Can one electron bind five equal nuclei as an irregular cluster? Bounding the critical charge with a few certificates

An electron moves around these fixed nuclei, whose positions in bohr are R times these (x, y, z):
  1: charge 1 at (−0.7, −0.5, 0)
  2: charge 1 at (0, 0.5, −0.2)
  3: charge 1 at (0.7, −0.5, 0)
  4: charge 1 at (1.1, 0.2, 0.1)
  5: charge 1 at (−1, 0.3, 0.1)
E(R) is the ground-state energy. In atomic units, without the constant repulsion between the nuclei, H = −∇²/2 + V, where V is the sum over the nuclei of −(charge)/(distance from the nucleus). Write Δ for ∇².

The nuclei repel with an energy C/R, where C, the sum of their inverse distances at R = 1, is just over 8.037. If every nucleus has charge Z ≤ 2 instead, and all distances are divided by Z, the total energy is Z²(E(R) + ZC/R). An atom and bare nuclei far apart have −Z²/2. So the shape is bound only if
  ZC < −R(E(R) + 1/2).
Variational calculations with many Gaussians find the right side largest near R = 2.3, where E ≈ −2.1697 makes it 3.840 (computed). So the condition can be met up to about Z = 0.478. The task is to prove, without a basis set, that the right side is at most K = 3.96 for every R up to 10.

A few values of R are enough. With lengths in units of R, R²H is the kinetic energy plus R times a fixed potential, so R²E(R) is a minimum of linear functions of R. It is therefore concave, and lies above its chords. It is 0 at R = 0. The claim is that it lies above the parabola −R²/2 − KR. If a proved bound E ≥ e puts it above by a margin
  m = R²(1/2 + e) + KR,
call √(2m) that point's radius. The chord between two points R₁ < R₂ stays above the parabola if R₂ − R₁ is at most the sum of their radii, since the tangent from each point touches the parabola one radius away. So it is enough to cover the range from 0 to 10 with intervals of these radii, the last of them centred at 10 or beyond.

The local energy of φ = exp(−S) is
  W = Hφ/φ = V + ΔS/2 − |∇S|²/2.
For any state ψ, integration by parts gives ⟨ψ|H − W|ψ⟩ = ∫|∇ψ − ψ∇φ/φ|²/2 ≥ 0, so E ≥ inf W (Barta's inequality). Here S must be finite inside the region. It may have cusps, but no kink across a surface, which would add a delta function to W. “Proved” means that W ≥ the bound was verified for all configurations by interval arithmetic on boxes, with 1/r as a coordinate far away, and with each pole bounded through its coefficient. Proved bounds on E, and their radii, are rounded down.

Terms that are alike share a coefficient, and are written as sums:
  Σ is over all the nuclei
  Σ_A is over nucleus 1
  Σ_B is over nucleus 2
  Σ_C is over nucleus 3
  Σ_D is over nucleus 4
  Σ_F is over nucleus 5
  Σ_L is over the pair (1, 5), 0.86R apart
  Σ_M is over the pair (2, 5), 1.1R apart
  Σ_N is over the pair (2, 4), 1.2R apart
  Σ_O is over the pair (1, 2), 1.2R apart
  Σ_P is over the pair (2, 3), 1.2R apart
  Σ_U is over the triple (2, 3, 4)
Inside a sum, a, b and d are the electron's distances from the first, second and third nucleus. So |∇a| = 1 and Δa = 2/a, and c = ∇a·∇b is the cosine of the angle between the directions to the two nuclei. Also r² = x² + y² + z².

Each new term in S comes from a scan of simple ones, with constants sized from the charges and the variational calculation at that R. Every candidate in turn is added, with all the coefficients roughly optimized, and one is picked by how much of the gap to the computed E it closes, with a penalty for its length. The other candidates shown are sampled afterwards, favouring those that gain, but leaving out any that beat it or nearly tie.

Round 1. Try R = 0.7. There E ≈ −5.03 (computed), which would allow a radius of 1.1. With only the terms Σ_A(a), Σ_B(a), Σ_C(a), Σ_D(a) and Σ_F(a), S loses too much of the margin. Try about 90 candidates for another term, including these:
  term | best bound | radius
  ln(Σ(exp(−1.2a))) | −5.20 | 0.97
  ln(Σ(1/(3 + a)⁴)) | −5.36 | 0.88
  ln(Σ(1/(1 + a))) | −5.65 | 0.70
Keep ln(Σ(exp(−1.2a))).
With S = 0.07 Σ_A(a) + 0.2 Σ_B(a) + 0.1 Σ_C(a) + 0.02 Σ_D(a) + 0.04 Σ_F(a) − 1.9 ln(Σ(exp(−1.2a))), E ≥ −5.26 is proved.
So m = 0.7²(1/2 − 5.26) + 3.96×0.7 ≈ 0.440, and the radius is at least 0.93, which reaches from 0 to 1.63. The intervals now reach R = 1.63.

Round 2. Step beyond the intervals by about the last radius, and try R = 2.4. There E ≈ −2.100 (computed), which would allow a radius of 0.76. The terms so far give at best −2.244 (computed), which loses too much of the margin. Try about 380 candidates for another term, including these:
  term | best bound | radius
  Σ_L(ab/(a + b)) | −2.237 | none
  ln(Σ_A(exp(−0.8a)) + 1.5 Σ_B(exp(−0.8a)) + Σ_C(exp(−0.8a)) + Σ_D(exp(−0.8a)) + Σ_F(exp(−0.8a))) | −2.167 | none
  ln(Σ_A(exp(−0.8a)) + Σ_B(exp(−0.8a)) + Σ_C(exp(−0.8a)) + Σ_D(exp(−0.8a)) + 0.7 Σ_F(exp(−0.8a))) | −2.179 | none
Keep ln(Σ_A(exp(−0.8a)) + 1.5 Σ_B(exp(−0.8a)) + Σ_C(exp(−0.8a)) + Σ_D(exp(−0.8a)) + Σ_F(exp(−0.8a))). That is still too low, so try about 340 candidates for another term, including these:
  term | best bound | radius
  x²/√(5 + r²) | −2.160 | none
  Σ_U(abd/(a + b + d)²) | −2.167 | none
  Σ_B(a²/(5 + a)) | −2.159 | none
Keep Σ_B(a²/(5 + a)). That is still too low, so try about 340 candidates for another term, including these:
  term | best bound | radius
  x/√(0.5 + r²) | −2.157 | none
  ln(Σ(a)) | −2.159 | none
  ln(Σ(1/(10 + a²))) | −2.151 | none
Keep ln(Σ(1/(10 + a²))). That is still too low, so try about 330 candidates for another term, including these:
  term | best bound | radius
  Σ_P(b/(1 + a)) | −2.146 | 0.21
  Σ_N(1/(a + b)) | −2.149 | 0.11
  ln(Σ(1/(3 + a²))) | −2.147 | 0.19
Keep Σ_P(b/(1 + a)). That is still too low, so try about 310 candidates for another term, including these:
  term | best bound | radius
  Σ_P(ab/(a + b)) | −2.142 | 0.30
  Σ_M(ab/(1 + a + b)) | −2.145 | 0.24
  Σ_O(b/(1 + a)) | −2.146 | 0.21
Keep Σ_P(ab/(a + b)). That still loses over half of the margin, but S has reached its limit of 11 terms.
With S = 0.008 Σ_A(a) − 0.224 Σ_B(a) + 0.083 Σ_C(a) − 0.017 Σ_D(a) + 0.01 Σ_F(a) + 0.105 ln(Σ(exp(−1.2a))) − 2 ln(Σ_A(exp(−0.8a)) + 1.5 Σ_B(exp(−0.8a)) + Σ_C(exp(−0.8a)) + Σ_D(exp(−0.8a)) + Σ_F(exp(−0.8a))) + 0.3 Σ_B(a²/(5 + a)) − 0.8 ln(Σ(1/(10 + a²))) − 0.07 Σ_P(b/(1 + a)) − 0.06 Σ_P(ab/(a + b)), E ≥ −2.145 is proved.
So m = 2.4²(1/2 − 2.145) + 3.96×2.4 ≈ 0.0288, and the radius is at least 0.24, which reaches from 2.16 to 2.64. That leaves a hole between 1.63 and 2.16.

Round 3. Try R = 2, inside the hole. There E ≈ −2.414 (computed), which would allow a radius of 0.73. The terms so far lose over half of the margin, but S has reached its limit of 11 terms.
With S = −0.02 Σ_A(a) − 0.247 Σ_B(a) + 0.06 Σ_C(a) − 0.05 Σ_D(a) − 0.02 Σ_F(a) + 0.105 ln(Σ(exp(−1.2a))) − 2.3 ln(Σ_A(exp(−0.8a)) + 1.5 Σ_B(exp(−0.8a)) + Σ_C(exp(−0.8a)) + Σ_D(exp(−0.8a)) + Σ_F(exp(−0.8a))) + 0.3 Σ_B(a²/(5 + a)) − ln(Σ(1/(10 + a²))) − 0.05 Σ_P(b/(1 + a)) − 0.06 Σ_P(ab/(a + b)), E ≥ −2.464 is proved.
So m = 2²(1/2 − 2.464) + 3.96×2 ≈ 0.0640, and the radius is at least 0.35, which reaches from 1.65 to 2.35. That leaves a hole between 1.63 and 1.65.

Round 4. Try R = 1.64, inside the hole. There E ≈ −2.803 (computed), which would allow a radius of 0.77.
With S = −0.05 Σ_A(a) − 0.265 Σ_B(a) + 0.006 Σ_C(a) − 0.08 Σ_D(a) − 0.05 Σ_F(a) + 0.06 ln(Σ(exp(−1.2a))) − 2.6 ln(Σ_A(exp(−0.8a)) + 1.5 Σ_B(exp(−0.8a)) + Σ_C(exp(−0.8a)) + Σ_D(exp(−0.8a)) + Σ_F(exp(−0.8a))) + 0.2 Σ_B(a²/(5 + a)) − 1.4 ln(Σ(1/(10 + a²))) − 0.02 Σ_P(b/(1 + a)) − 0.04 Σ_P(ab/(a + b)), E ≥ −2.86 is proved.
So m = 1.64²(1/2 − 2.86) + 3.96×1.64 ≈ 0.147, and the radius is at least 0.54, which reaches from 1.1 to 2.18. The intervals now reach R = 2.64.

Round 5. Step beyond the intervals by about the last radius, and try R = 3.1. There E ≈ −1.724 (computed), which would allow a radius of 1.0. The terms so far lose over half of the margin, but S has reached its limit of 11 terms.
With S = 0.015 Σ_A(a) − 0.21 Σ_B(a) + 0.095 Σ_C(a) + 0.007 Σ_D(a) + 0.03 Σ_F(a) + 0.156 ln(Σ(exp(−1.2a))) − 1.8 ln(Σ_A(exp(−0.8a)) + 1.5 Σ_B(exp(−0.8a)) + Σ_C(exp(−0.8a)) + Σ_D(exp(−0.8a)) + Σ_F(exp(−0.8a))) + 0.3 Σ_B(a²/(5 + a)) − 0.6 ln(Σ(1/(10 + a²))) − 0.08 Σ_P(b/(1 + a)) − 0.06 Σ_P(ab/(a + b)), E ≥ −1.768 is proved.
So m = 3.1²(1/2 − 1.768) + 3.96×3.1 ≈ 0.0905, and the radius is at least 0.42, which reaches from 2.68 to 3.52. That leaves a hole between 2.64 and 2.68.

Round 6. Try R = 2.66, inside the hole. There E ≈ −1.940 (computed), which would allow a radius of 0.83. The terms so far lose over half of the margin, but S has reached its limit of 11 terms.
With S = 0.009 Σ_A(a) − 0.22 Σ_B(a) + 0.09 Σ_C(a) − 0.01 Σ_D(a) + 0.02 Σ_F(a) + 0.175 ln(Σ(exp(−1.2a))) − 2 ln(Σ_A(exp(−0.8a)) + 1.5 Σ_B(exp(−0.8a)) + Σ_C(exp(−0.8a)) + Σ_D(exp(−0.8a)) + Σ_F(exp(−0.8a))) + 0.3 Σ_B(a²/(5 + a)) − 0.7 ln(Σ(1/(10 + a²))) − 0.08 Σ_P(b/(1 + a)) − 0.06 Σ_P(ab/(a + b)), E ≥ −1.984 is proved.
So m = 2.66²(1/2 − 1.984) + 3.96×2.66 ≈ 0.0334, and the radius is at least 0.25, which reaches from 2.41 to 2.91. The intervals now reach R = 3.52.

Round 7. Step beyond the intervals by about the last radius, and try R = 3.7. There E ≈ −1.507 (computed), which would allow a radius of 1.3. The terms so far lose over half of the margin, but S has reached its limit of 11 terms.
With S = 0.02 Σ_A(a) − 0.2 Σ_B(a) + 0.09 Σ_C(a) + 0.02 Σ_D(a) + 0.04 Σ_F(a) + 0.17 ln(Σ(exp(−1.2a))) − 1.7 ln(Σ_A(exp(−0.8a)) + 1.5 Σ_B(exp(−0.8a)) + Σ_C(exp(−0.8a)) + Σ_D(exp(−0.8a)) + Σ_F(exp(−0.8a))) + 0.3 Σ_B(a²/(5 + a)) − 0.4 ln(Σ(1/(10 + a²))) − 0.08 Σ_P(b/(1 + a)) − 0.06 Σ_P(ab/(a + b)), E ≥ −1.554 is proved.
So m = 3.7²(1/2 − 1.554) + 3.96×3.7 ≈ 0.223, and the radius is at least 0.66, which reaches from 3.04 to 4.36. The intervals now reach R = 4.36.

Round 8. Step beyond the intervals by about the last radius, and try R = 5. There E ≈ −1.211 (computed), which would allow a radius of 2.0. The terms so far lose over half of the margin, but S has reached its limit of 11 terms.
With S = 0.016 Σ_A(a) + 0.008 Σ_B(a) + 0.075 Σ_C(a) + 0.03 Σ_D(a) + 0.05 Σ_F(a) + 0.2 ln(Σ(exp(−1.2a))) − 1.6 ln(Σ_A(exp(−0.8a)) + 1.5 Σ_B(exp(−0.8a)) + Σ_C(exp(−0.8a)) + Σ_D(exp(−0.8a)) + Σ_F(exp(−0.8a))) + 0.02 Σ_B(a²/(5 + a)) − 0.2 ln(Σ(1/(10 + a²))) − 0.01 Σ_P(b/(1 + a)) − 0.05 Σ_P(ab/(a + b)), E ≥ −1.264 is proved.
So m = 5²(1/2 − 1.264) + 3.96×5 ≈ 0.700, and the radius is at least 1.18, which reaches from 3.82 to 6.18. The intervals now reach R = 6.18.

Round 9. Step beyond the intervals by about the last radius, and try R = 7.2. There E ≈ −0.976 (computed), which would allow a radius of 2.8.
With S = 0.03 Σ_A(a) + 0.02 Σ_B(a) + 0.02 Σ_C(a) + 0.04 Σ_D(a) + 0.03 Σ_F(a) + 0.5 ln(Σ(exp(−1.2a))) − 2 ln(Σ_A(exp(−0.8a)) + 1.5 Σ_B(exp(−0.8a)) + Σ_C(exp(−0.8a)) + Σ_D(exp(−0.8a)) + Σ_F(exp(−0.8a))) − 0.02 Σ_B(a²/(5 + a)) + 0.002 Σ_P(b/(1 + a)) + 0.01 Σ_P(ab/(a + b)), E ≥ −1.014 is proved.
So m = 7.2²(1/2 − 1.014) + 3.96×7.2 ≈ 1.87, and the radius is at least 1.93, which reaches from 5.27 to 9.13. The intervals now reach R = 9.13.

Round 10. The end of the range needs a certificate of its own, so try R = 10. There E ≈ −0.841 (computed), which would allow a radius of 3.3.
With S = 0.02 Σ_A(a) + 0.031 Σ_B(a) + 0.01 Σ_C(a) + 0.02 Σ_D(a) + 0.02 Σ_F(a) + 0.846 ln(Σ(exp(−1.2a))) − 2.5 ln(Σ_A(exp(−0.8a)) + 1.5 Σ_B(exp(−0.8a)) + Σ_C(exp(−0.8a)) + Σ_D(exp(−0.8a)) + Σ_F(exp(−0.8a))) − 0.04 Σ_B(a²/(5 + a)) + 0.002 Σ_P(b/(1 + a)) + 0.01 Σ_P(ab/(a + b)), E ≥ −0.867 is proved.
So m = 10²(1/2 − 0.867) + 3.96×10 ≈ 2.90, and the radius is at least 2.4, which reaches from 7.6 to 12.4. The intervals now reach R = 12.4.

These 10 certificates prove E(R) ≥ −1/2 − 3.96/R for all R ≤ 10. So at none of those sizes can one electron bind this shape if 0.493 ≤ Z ≤ 2, where the lower end is just over K/C. In particular, H₅⁴⁺ is not bound in this shape at any of these sizes.